Sharing out the kinetic energy in H₆⁵⁺ as a centred trigonal bipyramid

Nucleus 1 (charge 1) is at (0,0,0); nuclei 2–4 (charge 1) are at height z = 0, 1.5 from the z axis, at azimuths 0°, 120° and 240°; nucleus 5 (charge 1) is at (0,0,1.2); nucleus 6 (charge 1) is at (0,0,−1.2). They are held fixed. An electron in ℝ³, at distances r₁, …, r₆ from them, has H = −½Δ − 1/r₁ − … − 1/r₆ in atomic units. How well do fragments of fewer than 6 nuclei bound its ground energy E from below?

Bounds are rounded outwards (lower ones down, upper ones up). Gaps, and the percentages of them closed, come from the printed bounds.

The point group D₃h makes the sites within {2–4} and {5,6} equivalent. The distances are
site | to 1 | to 2 | to 3 | to 4 | to 5 | to 6
1 | 0 | 1.5 | 1.5 | 1.5 | 1.2 | 1.2
2 | 1.5 | 0 | 2.60 | 2.60 | 1.92 | 1.92
5 | 1.2 | 1.92 | 1.92 | 1.92 | 0 | 2.4

If H is an average of Hamiltonians with charges on fewer sites, E is at least the average of their ground energies, since H's ground state is a trial state for each of these fragments. If each fragment's weight is shared among its images under D₃h, it's enough to match the total charges 1 on {1}, 3 on {2–4} and 2 on {5,6}. Single atoms do best with charge 6 each and the weights 1/6, 1/2 and 1/3, which gives E ≥ −18. For more sites, a search with linear programs picks weights, and charges in steps of 0.5. Pairs are certified in spheroidal coordinates, larger fragments by Birman–Schwinger.

With nearest-neighbour pairs:
−½Δ − 1.5/r₁ − 5/r₂ (sites 1.5 apart) ≥ −13.502, weight 2/5
−½Δ − 2/r₁ − 5/r₂ ≥ −13.837, weight 1/5
−½Δ − 5/r₅ ≥ −12.5, weight 2/5
The charges add up: (2/5)(1.5) + (1/5)(2) = 1 on {1}; (2/5)(5) + (1/5)(5) = 3 on {2–4}; (2/5)(5) = 2 on {5,6}. So E ≥ −(2/5)(13.502) − (1/5)(13.837) − (2/5)(12.5) ≥ −13.169.

With all pairs:
−½Δ − 3/r₁ − 3/r₂ (sites 1.5 apart) ≥ −6.806, weight 1/3
−½Δ − 3/r₂ − 3/r₃ (sites 2.60 apart) ≥ −5.682, weight 1/3
−½Δ − 3/r₅ − 3/r₆ (sites 2.4 apart) ≥ −5.794, weight 1/3
The charges add up: (1/3)(3) = 1 on {1}; (1/3)(3) + (1/3)(6) = 3 on {2–4}; (1/3)(6) = 2 on {5,6}. So E ≥ −(1/3)(6.806) − (1/3)(5.682) − (1/3)(5.794) ≥ −6.094.

With triples:
−½Δ − 2/r₁ − 2/r₂ − 2/r₃ (sites 1.5, 1.5, 2.60 apart) ≥ −4.863, weight 3/26
−½Δ − 1.5/r₁ − 2/r₅ − 2/r₆ (sites 1.2, 1.2, 2.4 apart) ≥ −4.639, weight 4/13
−½Δ − 2/r₁ − 2.5/r₅ − 2.5/r₆ ≥ −6.518, weight 2/13
−½Δ − 2/r₂ − 2/r₃ − 2/r₄ (sites 2.60, 2.60, 2.60 apart) ≥ −3.739, weight 11/26
The charges add up: (3/26)(2) + (4/13)(1.5) + (2/13)(2) = 1 on {1}; (3/26)(4) + (11/26)(6) = 3 on {2–4}; (4/13)(4) + (2/13)(5) = 2 on {5,6}. So E ≥ −(3/26)(4.863) − (4/13)(4.639) − (2/13)(6.518) − (11/26)(3.739) ≥ −4.574.

With quadruples:
−½Δ − 1.5/r₁ − 2/r₂ − 2/r₃ − 2/r₄ (sites 1.5, 1.5, 1.5, 2.60, 2.60, 2.60 apart) ≥ −5.260, weight 1/3
−½Δ − 1/r₁ − 1/r₂ − 1.5/r₅ − 1.5/r₆ (sites 1.5, 1.2, 1.2, 1.92, 1.92, 2.4 apart) ≥ −3.590, weight 1/2
−½Δ − 1.5/r₂ − 1.5/r₃ − 1.5/r₅ − 1.5/r₆ (sites 2.60, 1.92, 1.92, 1.92, 1.92, 2.4 apart) ≥ −3.781, weight 1/6
The charges add up: (1/3)(1.5) + (1/2)(1) = 1 on {1}; (1/3)(6) + (1/2)(1) + (1/6)(3) = 3 on {2–4}; (1/2)(3) + (1/6)(3) = 2 on {5,6}. So E ≥ −(1/3)(5.260) − (1/2)(3.590) − (1/6)(3.781) ≥ −4.179.

All 6 nuclei together, with 18 Sturmian shells each, give −3.9520 ≤ E ≤ −3.9508 in 1.9 s. Gaps are measured from −3.9508.
fragments | site sets tried | lower | gap/(−E) | previous gap closed | added time
atoms | 3 | −18 | 356% | – | –
nearest-neighbour pairs | 2 | −13.169 | 233% | 34% | 0.2 s
all pairs | 5 | −6.094 | 54% | 77% | 0.2 s
triples | 6 | −4.574 | 16% | 71% | 5.7 s
quadruples | 5 | −4.179 | 5.8% | 63% | 12 s

By weight, the chosen pairs are 2.17 apart, against 1.91 over all 15 pairs. Searching again without one pair and its equivalents takes −6.094 to −6.396 for {2,3}, −6.396 for {5,6} and −6.314 for {1,2}. The pair bound lets each fragment choose its own state, with these uncertified moments:
state | ⟨−½Δ⟩ | ⟨1/r⟩ at 1 | ⟨1/r⟩ at 2–4 | ⟨1/r⟩ at 5,6
{1,2}, charges 3, 3 | 3.93 | 1.79 | 1.79 | –
{2,3}, charges 3, 3 | 4.36 | – | 1.67 | –
{5,6}, charges 3, 3 | 4.30 | – | – | 1.68
all 6 | 1.0 | 1.36 | 0.660 | 0.821
On average they pay 4.20 of kinetic energy for 10.3 of attraction, where the real state pays 1.0 for 5.0.

The nuclei repel by at least 8.361, so the −6.094 from all pairs, unlike the atoms' bound, puts this geometry above −0.5, the energy of hydrogen and 5 distant bare nuclei.